Bounds on ground-state correlations in the Hubbard model on the decorated triangular lattice at n = 3/4

Spin-½ electrons move on an infinite two-dimensional lattice with sites A, B, C and D in each cell. Each cell's bonds, with the far end's cell offset in brackets, are A–B, A–C, A–D, B–A(1,0), C–A(0,1), D–A(1,1). Coordination numbers are 6 for A, and 2 for B, C and D.

  H = −Σ_bonds t T_ij + Σ_sites U d_i,

with T_ij = Σ_σ (c†_iσ c_jσ + h.c.), n_i = n_i↑ + n_i↓ and d_i = n_i↑ n_i↓. Here t = 1 and U = 6. There are n = 3/4 electrons per site, or 3 per cell, and e is the ground-state energy per site. What can be proved about ⟨d(A00)⟩ and ⟨n(B00)⟩ and about other local means, in any ground state averaged over the translations and point symmetries of H? Sites are named by position, so B10 is site B of cell (1,0).

Bounds and proved ranges are rounded outwards (lower ends down, upper ends up), and a tiny safety margin can shift even round values. Percentages and ratios come from the printed numbers.

Averaging also over spin rotations changes none of the means bounded here. The state's expectation values (moments) have the given density, and obey four more kinds of constraint. Minimizing and maximizing a mean over all symmetric moments that do so is a semidefinite program, whose dual certifies the range.

Positivity: ⟨O†O⟩ ≥ 0 for every O on one bond, and for all linear combinations of the following. Operators are taken from windows: those of radius 0 to 2, counted in bonds, around the sites A00 B00 hold 2, 8 and 18 sites. The largest supplies c_i; b_i. That of radius 1 supplies S_i; {n_i, n_i²}; c_i c_i; c†_i c_j; c_i c_j; ñ_i c_j; S_i c_j; c†_i c_j c_j; S_i S_j. Here a pair i, j is a bond; ñ_i = n_i − 1; b_iσ = (2n_i,−σ − 1)c_iσ; S is the spin. Adjoints and all spin components are included. Positivity is also imposed for all O on the sites A00 B00 D00, A00 B00 C00, A00 B00 A10 and B00 A10 B10. These involve 697 moments and give e ≥ −0.853.

Energy: a ground state lies below every trial state. Uncorrelated sites, filled at random so as to minimize just the on-site terms, have energy 0. A Hartree–Fock state in a tripled cell (local spins up to 0.38, hardly any net spin) gives e ≤ −0.709. Separate strips holding 8/9 of the bonds, in matrix-product states of bond dimension 120, give e ≤ −0.719. So the moments' energy is held below −0.719.

Stationarity: ⟨[H, O]⟩ = 0 for every number-conserving O. A search among O of low degree gave 29 independent equations with no new moments, raising the bound to −0.849. Examples follow. We write P_ij = c†_i↑ c†_i↓ c_j↓ c_j↑ + h.c., X_ij = Σ_σ (c†_iσ c_jσ + h.c.) n_i,−σ, Y_ij = Σ_σ (c†_iσ c_jσ + h.c.)(n_i,−σ − n_j,−σ)², S_ij = ½ c†_i σ c_j + h.c. (σ being the Pauli matrices) and R_kij = c†_k↑ c†_k↓ (c_i↓ c_j↑ + c_j↓ c_i↑) + h.c.
O = Σ_σ c†_iσ c_jσ − h.c., with i = B10, j = A10, gives after merging equivalent terms
  −2⟨n(A10)⟩ + 2⟨n(B10)⟩ − 6⟨X(A10,B10)⟩ + 6⟨X(B10,A10)⟩ + 2⟨T(B10,C10)⟩ + 2⟨T(B10,D10)⟩ − ⟨T(A10,A20)⟩ + ⟨T(B00,B10)⟩ = 0.
Without stationarity, the moments found at the lowest and highest ⟨d(A00)⟩ make it 1.74 and −1.83.
O = Σ_σ n_i,−σ c†_iσ c_jσ − h.c., with i = A10, j = B10, gives after merging equivalent terms
  4⟨d(A10)⟩ − ⟨n(A10) n(B10)⟩ + 4⟨S(A10)·S(B10)⟩ + 2⟨P(A10,B10)⟩ + 3⟨X(A10,B10)⟩ − 3⟨X(B10,A10)⟩ + 3⟨Y(A10,B10)⟩ + ⟨X(A10,A20)⟩ − ⟨n(A10) T(B10,C10)⟩ + 4⟨S(A10)·S(B10,C10)⟩ + 2⟨R(A10,B10,C10)⟩ − ⟨n(A10) T(B10,D10)⟩ + 4⟨S(A10)·S(B10,D10)⟩ + 2⟨R(A10,B10,D10)⟩ − 0.5⟨n(A10) T(B00,B10)⟩ + 2⟨S(A10)·S(B00,B10)⟩ + ⟨R(A10,B00,B10)⟩ = 0.
Without stationarity, the moments found at the lowest and highest ⟨d(A00)⟩ make it −1.65 and 1.83.
O = Σ_σ n_i,−σ c†_iσ c_jσ − h.c., with i = B10, j = A10, gives after merging equivalent terms
  4⟨d(B10)⟩ − ⟨n(A10) n(B10)⟩ + 4⟨S(A10)·S(B10)⟩ + 2⟨P(A10,B10)⟩ − 3⟨X(A10,B10)⟩ + 3⟨X(B10,A10)⟩ + 3⟨Y(A10,B10)⟩ + 2⟨X(B10,C10)⟩ + 2⟨X(B10,D10)⟩ + ⟨X(B00,B10)⟩ − 0.5⟨n(B10) T(A10,A20)⟩ + 2⟨S(B10)·S(A10,A20)⟩ + ⟨R(B10,A10,A20)⟩ = 0.
Without stationarity, the moments found at the lowest and highest ⟨d(A00)⟩ make it 0.16 and −0.28.

Stability: the state is a ground state of H − μN for some chemical potential μ, so ⟨O†[H − μN, O]⟩ ≥ 0. This is imposed for linear combinations of one-site operators from the window of radius 1. Since μ is unknown, they have to conserve N. For Hermitian O it is the sum rule ⟨[O, [H, O]]⟩ ≥ 0:
  O = d(A00) gives 6⟨X(A00,B00)⟩ ≥ 0;
  O = n(A00) gives 6⟨T(A00,B00)⟩ ≥ 0.

The table has the proved ranges as constraints are added, and then as some are weakened again.
constraints | ⟨d(A00)⟩ | ⟨n(B00)⟩ | seconds
single bonds and energy | 0.000 to 0.745 | 0.422 to 0.968 | <0.1
positivity and energy | 0.000 to 0.234 | 0.643 to 0.881 | 3
+ stationarity | 0.017 to 0.149 | 0.694 to 0.823 | 3
+ stability | 0.017 to 0.149 | 0.694 to 0.823 | 4
all four, with the mean-field ceiling −0.709 | 0.015 to 0.153 | 0.692 to 0.827 | 4
no energy ceiling | 0.000 to 0.834 | 0.405 to 1.001 | 3
no energy ceiling and no stability | 0.000 to 0.916 | 0.364 to 1.001 | 3
For ⟨d(A00)⟩, stationarity narrows the range by 44%. With no ceiling it is 6.3 times as wide, and there stability cuts 9.0% of the range. For ⟨n(B00)⟩, stationarity narrows the range by 46%. With no ceiling it is 4.6 times as wide, and there stability cuts 6.4% of the range.

With all constraints, the proved ranges are these, beside uncertified values.
mean | bonds apart | proved range | best trial state | mean field
⟨n(B00)⟩ | 0 | 0.694 to 0.823 | 0.759 | 0.793
⟨n(A00)⟩ | 0 | 0.532 to 0.916 | 0.724 | 0.621
⟨d(A00)⟩ | 0 | 0.017 to 0.149 | 0.061 | 0.096
⟨d(B00)⟩ | 0 | 0.002 to 0.048 | 0.013 | 0.015
⟨T(A00,B00)⟩ | 1 | 0.506 to 0.739 | 0.580 | 0.615
⟨T(B00,C00)⟩ | 2 | −0.386 to 0.591 | 0.105 | 0.099
⟨T(A00,A10)⟩ | 2 | −0.299 to 0.375 | 0.030 | 0.070
⟨T(B00,D00)⟩ | 2 | −0.396 to 0.567 | 0.091 | 0.004
⟨T(B00,B10)⟩ | 2 | −0.693 to 0.903 | 0.038 | 0.083
⟨S(A00)·S(B00)⟩ | 1 | −0.183 to 0.059 | −0.073 | −0.031
⟨S(B00)·S(D00)⟩ | 2 | −0.423 to 0.178 | −0.014 | 0.035
⟨S(A00)·S(A10)⟩ | 2 | −0.334 to 0.162 | 0.0002 | −0.0005
⟨n(A00) n(B00)⟩ | 1 | 0.352 to 0.665 | 0.504 | 0.426
⟨n(A00) n(A10)⟩ | 2 | 0.143 to 0.939 | 0.522 | 0.385
⟨n(B00) n(D00)⟩ | 2 | 0.339 to 0.730 | 0.570 | 0.625
⟨n(B00) n(B10)⟩ | 2 | 0.334 to 0.757 | 0.567 | 0.624

The sign of the spin correlation is left open for ⟨S(A00)·S(B00)⟩, ⟨S(B00)·S(D00)⟩ and ⟨S(A00)·S(A10)⟩. The ranges exclude none of the mean-field values. The energy itself is known to 18% of the 0.719 gained over the uncorrelated sites: −0.849 ≤ e ≤ −0.719.